Consistent marginals for the spin-(½, 1, ½) XXZ trimerized chain

Each cell n ∈ ℤ has spins aₙ, bₙ and cₙ of lengths ½, 1 and ½ (ħ = 1), and

H = Σₙ [aˣₙbˣₙ + aʸₙbʸₙ + bˣₙcˣₙ + bʸₙcʸₙ + 1.5 (aᶻₙbᶻₙ + bᶻₙcᶻₙ) − 2 (cˣₙaˣₙ₊₁ + cʸₙaʸₙ₊₁) − 3 cᶻₙaᶻₙ₊₁].

Bound the ground-state energy per cell, e, by requiring a cluster's density matrix to look translation invariant.

Gaps and percentages come from the printed, rounded numbers, unless stated otherwise.

On the consecutive sites a₁, b₁, c₁, a₂, b₂ (written a₁…b₂), sharing each term equally among its copies gives

K = (1/2) (aˣ₁bˣ₁ + aʸ₁bʸ₁ + aˣ₂bˣ₂ + aʸ₂bʸ₂) + bˣ₁cˣ₁ + bʸ₁cʸ₁ + (3/4) (aᶻ₁bᶻ₁ + aᶻ₂bᶻ₂) + (3/2) bᶻ₁cᶻ₁ − 2 (cˣ₁aˣ₂ + cʸ₁aʸ₂) − 3 cᶻ₁aᶻ₂,

whose translates add up to H. The sectors of K begin at −2.7135 for total Sᶻ = ±½ (18 states), −1.982 for ±3/2 (12), −0.916 for ±5/2 (5) and 0.75 for ±7/2 (1). So e ≥ −2.7135 (bounds are verified and rounded outwards). Averaged over translations, the true state has the same reduced density matrix (marginal) on a₁b₁ and a₂b₂, and minimizing ⟨K⟩ under that condition raises the bound to −2.7014. To see what matters, each row below requires one more operator to have the same mean on all its copies in the cluster. Each was picked for its gain and simplicity, from up to 13 tried at that step.

operator | copies' means in the previous optimal density matrix | e ≥ | part of the full gain so far | lost if only this row is dropped (from unrounded values)
aˣₙbˣₙ + aʸₙbʸₙ | −0.54, −0.44 | −2.7061 | 61% | 57%
aᶻₙbᶻₙ | −0.407, −0.388 | −2.7040 | 79% | 33%
(bᶻₙ)² | 0.815, 0.828 | −2.7014 | 100% | 22%

The multipliers of these conditions add terms that cancel between translates. Rounded, they give the certificate

K′ = 0.3 (aˣ₁bˣ₁ + aʸ₁bʸ₁) + 0.7 (aˣ₂bˣ₂ + aʸ₂bʸ₂) + bˣ₁cˣ₁ + bʸ₁cʸ₁ + 1.5 aᶻ₂bᶻ₂ + 1.5 bᶻ₁cᶻ₁ − 2 (cˣ₁aˣ₂ + cʸ₁aʸ₂) − 3 cᶻ₁aᶻ₂ − 0.3 (bᶻ₁)² + 0.3 (bᶻ₂)².

The sectors of K′ begin at −2.70143 for total Sᶻ = ±½, −2.619 for ±3/2, −0.760 for ±5/2 and 0.75 for ±7/2. So e ≥ −2.7015. The last row's −2.7014 uses the multipliers before rounding, in a separate certificate.

On a₁…a₃, equal shares give −2.7257, and equal marginals on a₁…a₂ and a₂…a₃ give −2.6782.

operator | copies' means in the previous optimal density matrix | e ≥ | part of the full gain so far | lost if only this row is dropped (from unrounded values)
{aₙ·bₙ, bₙ·cₙ} (anticommutator) | 1.66, 1.29 | −2.7048 | 44% | 0.2%
aᶻₙaᶻₙ₊₁ | 0.123, 0.163 | −2.6957 | 63% | 0.3%
aᶻₙbᶻₙ | −0.411, −0.389 | −2.6926 | 70% | 27%
aˣₙbˣₙ + aʸₙbʸₙ | −0.511, −0.463 | −2.6890 | 77% | 24%
bᶻₙaᶻₙ₊₁ | −0.288, −0.307 | −2.6840 | 88% | 0.1%
cˣₙaˣₙ₊₁ + cʸₙaʸₙ₊₁ | 0.038, 0.060 | −2.6817 | 93% | 9%
cᶻₙaᶻₙ₊₁ | 0.149, 0.154 | −2.67961 | 97% | 4%

Rounded, the multipliers of these conditions give

K″ = 0.1 (aˣ₁bˣ₁ + aʸ₁bʸ₁) + 0.9 (aˣ₂bˣ₂ + aʸ₂bʸ₂) + 0.5 (bˣ₁cˣ₁ + bʸ₁cʸ₁) + 0.5 (bˣ₂cˣ₂ + bʸ₂cʸ₂) + 1.5 aᶻ₂bᶻ₂ + 0.75 bᶻ₁cᶻ₁ + 0.75 bᶻ₂cᶻ₂ − 1.5 (cˣ₁aˣ₂ + cʸ₁aʸ₂) − 0.5 (cˣ₂aˣ₃ + cʸ₂aʸ₃) − 2.5 cᶻ₁aᶻ₂ − 0.5 cᶻ₂aᶻ₃ − 0.2 aᶻ₁aᶻ₂ + 0.2 aᶻ₂aᶻ₃ − 0.1 bᶻ₁aᶻ₂ + 0.1 bᶻ₂aᶻ₃.

The multiplier of {aₙ·bₙ, bₙ·cₙ} rounds to zero. The lowest sectors of K″ begin at −2.6803 for total Sᶻ = ±½, −2.545 for ±3/2 and −1.922 for ±5/2. So e ≥ −2.6803. The last row's −2.67961 uses the multipliers before rounding, and the full −2.6782 uses all the conditions, in separate certificates.

Matrix-product states of bond dimension χ give e ≤ −2.609 (χ = 2), −2.645 (χ = 4) and −2.648 (χ = 8 to 32). The best product state found has −2.250, so the correlation energy is about 0.398. The table's three lower bounds impose no condition, equal means for the terms of H, and equal marginals. The gap from the third to −2.648 is given relative to the correlation energy.

best cluster tried of each length | states | no condition | terms of H | marginals | gap | time
b₁…b₂ | 36 | −2.75 | −2.75 | −2.75 | 26% | 0.05 s
a₁…b₂ | 72 | −2.7135 | −2.7040 | −2.7014 | 13% | 0.08 s
b₁…a₃ | 144 | −2.737 | −2.701 | −2.701 | 13% | 0.1 s
a₁…a₃ | 288 | −2.7257 | −2.680 | −2.6782 | 7.6% | 0.3 s
a₁…b₃ | 864 | −2.6925 | −2.670 | −2.669 | 5.3% | 3 s

Hence −2.669 ≤ e ≤ −2.648. The lower bound comes from the marginals on a₁…b₃, by a separate certificate that is not printed. On a₁…b₃, operators outside H close 5% of the gap left at −2.670.

uncertified mean | optimum on 5 spins | on 8 | trial state
aˣₙbˣₙ + aʸₙbʸₙ | −0.475 | −0.466 | −0.475
bˣₙcˣₙ + bʸₙcʸₙ | −0.476 | −0.466 | −0.475
aᶻₙbᶻₙ | −0.401 | −0.400 | −0.393
bᶻₙcᶻₙ | −0.400 | −0.400 | −0.393
cˣₙaˣₙ₊₁ + cʸₙaʸₙ₊₁ | 0.050 | 0.045 | 0.048
cᶻₙaᶻₙ₊₁ | 0.150 | 0.149 | 0.141
(bᶻₙ)² | 0.815 | 0.813 | 0.801

The optimum has entropy 1.00 bits on a₁…b₂ but 1.29 on a₁b₁, a drop that no translation-invariant state can have. On a₁…b₃ the drop is 0.42 bits.

With coefficient g on O = cᶻₙaᶻₙ₊₁, equal marginals within a₁…b₃ and freshly optimized trial states with χ ≤ 16 give:

g | e ≥ | e ≤ | product state | gap | ⟨O⟩ at the optimum | in the trial state
−0.75 | −2.4927 | −2.4899 | −1.6875 | 0.35% | 0.002 | 0.003
−1.5 | −2.5128 | −2.5088 | −1.8750 | 0.63% | 0.053 | 0.048
−3 | −2.669 | −2.648 | −2.250 | 5.3% | 0.149 | 0.141
−4.5 | −2.934 | −2.920 | −2.625 | 4.7% | 0.197 | 0.203
−6 | −3.2468 | −3.2402 | −3.0000 | 2.7% | 0.218 | 0.220